Temple's bound with a proved gap for a 16-site piece of the square lattice in the Hubbard model

The sites, with one orbital each, lie on a square grid:

 1   2
 3   4   5   6
     7       8   9
    10  11      12
    13  14  15  16

The 18 nearest-neighbour bonds are 1–2, 3–4–5–6, 8–9, 10–11, 13–14–15–16, 1–3, 2–4, 4–7, 6–8, 7–10, 9–12, 10–13, 11–14 and 12–16. The Hamiltonian is H = −t Σ hᵢⱼ + U Σ nᵢ↑nᵢ↓, where hᵢⱼ = Σσ (c†ᵢσ cⱼσ + h.c.) hops along a bond. Here t = 1 and U = 6, so energies are in units of t.

With five electrons and total spin 3/2, this finite lattice model has 24,752 multiplets, with energies E₀ ≤ E₁ ≤ …. We bound E₀ from both sides, using only products of the Hamiltonian with vectors.

Bounds are rounded outwards: lower ones (including Temple's ρ) down, and upper ones (the mean energies) up. Differences and percentages come from the printed numbers.

Temple's inequality says that a state with mean energy m and variance σ² gives E₀ ≥ m − σ²/(ρ − m), provided that m < ρ ≤ E₁. It follows from ⟨(H − E₀)(H − ρ)⟩ ≥ 0. A Ritz value for E₁ is an upper bound, so it can't serve as ρ. But the repulsion is positive, so no level Eⱼ falls as U grows, and at U = 0 all are known. The one-electron levels are ±2.4432, ±2.1893, ±1.8370, ±1.4511, ±1, ±0.8703 and 0 (four times). Listing their occupations from the lowest up, the free quartets begin:

level | occupations | energy
E₀ | 2111 | −10.3638
E₁ | 1211 | −10.1099
E₂ | 21101 | −9.9127
E₃ | 211001 | −9.7830
E₄ | 1121 | −9.7576
E₅ | 12101 | −9.6588
E₆ | 121001 | −9.5291
E₇ | 21011 | −9.5268
E₈ | 210101 | −9.3971

The free E₁ gives ρ = −10.110, but at U = 6 the best trial state has m = −9.6629989, which is above it. So start from E₈ ≥ −9.398 and raise U in steps, with the start and the steps planned from the numerical low spectrum up to the final U. Eⱼ ≥ x means that at most j levels lie below x, so finding i of them in a window under x leaves at most j − i below the window, there and at all larger U. Residuals verify each value to 10⁻⁴ (0.7 s in all, without the planning).

U | known | eigenvalues found below that | conclusion
0.45 | E₈ ≥ −9.398 | −9.4068, −9.4230 | E₆ ≥ −9.424
1 | E₆ ≥ −9.424 | −9.43493 | E₅ ≥ −9.436
1.45 | E₅ ≥ −9.436 | −9.4403, −9.4810 | E₃ ≥ −9.482
2.4 | E₃ ≥ −9.482 | −9.4852 | E₂ ≥ −9.486
5.4 | E₂ ≥ −9.486 | −9.4899 | E₁ ≥ −9.490

So ρ = −9.490 is valid at U = 6, whereas such a chain from E₅ or E₆ is estimated to end near −9.71 or −9.68. The trial states are Lanczos vectors grown from the free ground quartet, which has Σ⟨nᵢ↑nᵢ↓⟩ = 0.01307 + 2×0.01896 + 0.08266 + 0.01317 + 0.00564 + 0.01721 + 0.00186 + 0.00071 + 0.03356 + 2×0.01132 + 0.00077 + 0.01704 + 0.00447 + 0.00185 = 0.25257, and so m ≈ −10.3638 + 6×0.25257. The tridiagonal matrix begins with −8.85, 0.08, −3.73, −2.84, −1.55 on its diagonal and 2.61, 2.38, 2.74, 3.99 beside it. Lehmann's bound is Temple's for the vector of the same Krylov space that makes it highest. Widths are shares of the 0.815 that m gains in all.

Lanczos steps | m ≥ E₀ | σ² | ρ − m | Temple | width | Lehmann | width
0 | −8.848 | 6.80 | −0.642 | no bound | – | no bound | –
1 | −9.553 | 0.385 | 0.063 | −15.7 | 754% | −15.5 | 730%
2 | −9.624 | 0.0982 | 0.134 | −10.36 | 90% | −10.22 | 73%
3 | −9.642 | 0.0523 | 0.152 | −9.99 | 43% | −9.85 | 26%
4 | −9.652 | 0.0227 | 0.162 | −9.80 | 18% | −9.733 | 9.9%
6 | −9.6598 | 0.00636 | 0.1698 | −9.698 | 4.7% | −9.679 | 2.4%
8 | −9.6616 | 0.00179 | 0.1716 | −9.673 | 1.4% | −9.6667 | 0.63%
10 | −9.6622 | 0.000866 | 0.1722 | −9.6673 | 0.63% | −9.6640 | 0.22%
12 | −9.66249 | 0.000607 | 0.17249 | −9.6661 | 0.44% | −9.66331 | 0.10%
15 | −9.66282 | 0.000475 | 0.17282 | −9.6656 | 0.34% | −9.66311 | 0.036%
20 | −9.662986 | 0.000040 | 0.172986 | −9.66322 | 0.029% | −9.663031 | 0.0055%
25 | −9.6629989 | 0.0000041 | 0.1729989 | −9.663023 | 0.0030% | −9.663006 | 0.00087%

Taking E₀ ≈ −9.6629989, after four steps the upper bound is off by 0.011 and Temple's by 0.14. The inequality allows the admixed states to sit at ρ, 0.173 above E₀, while their typical excitation energy σ²/(m − E₀) is 0.0227/0.011 ≈ 2.1. The numerical E₁ ≈ −9.463 in place of ρ would narrow Temple's last bracket by a factor of 1.16. Temple's last bound is −9.663023, and Lehmann's best gives −9.663006 ≤ E₀ ≤ −9.6629989. This quartet is nondegenerate, with the next at least 0.1729989 higher.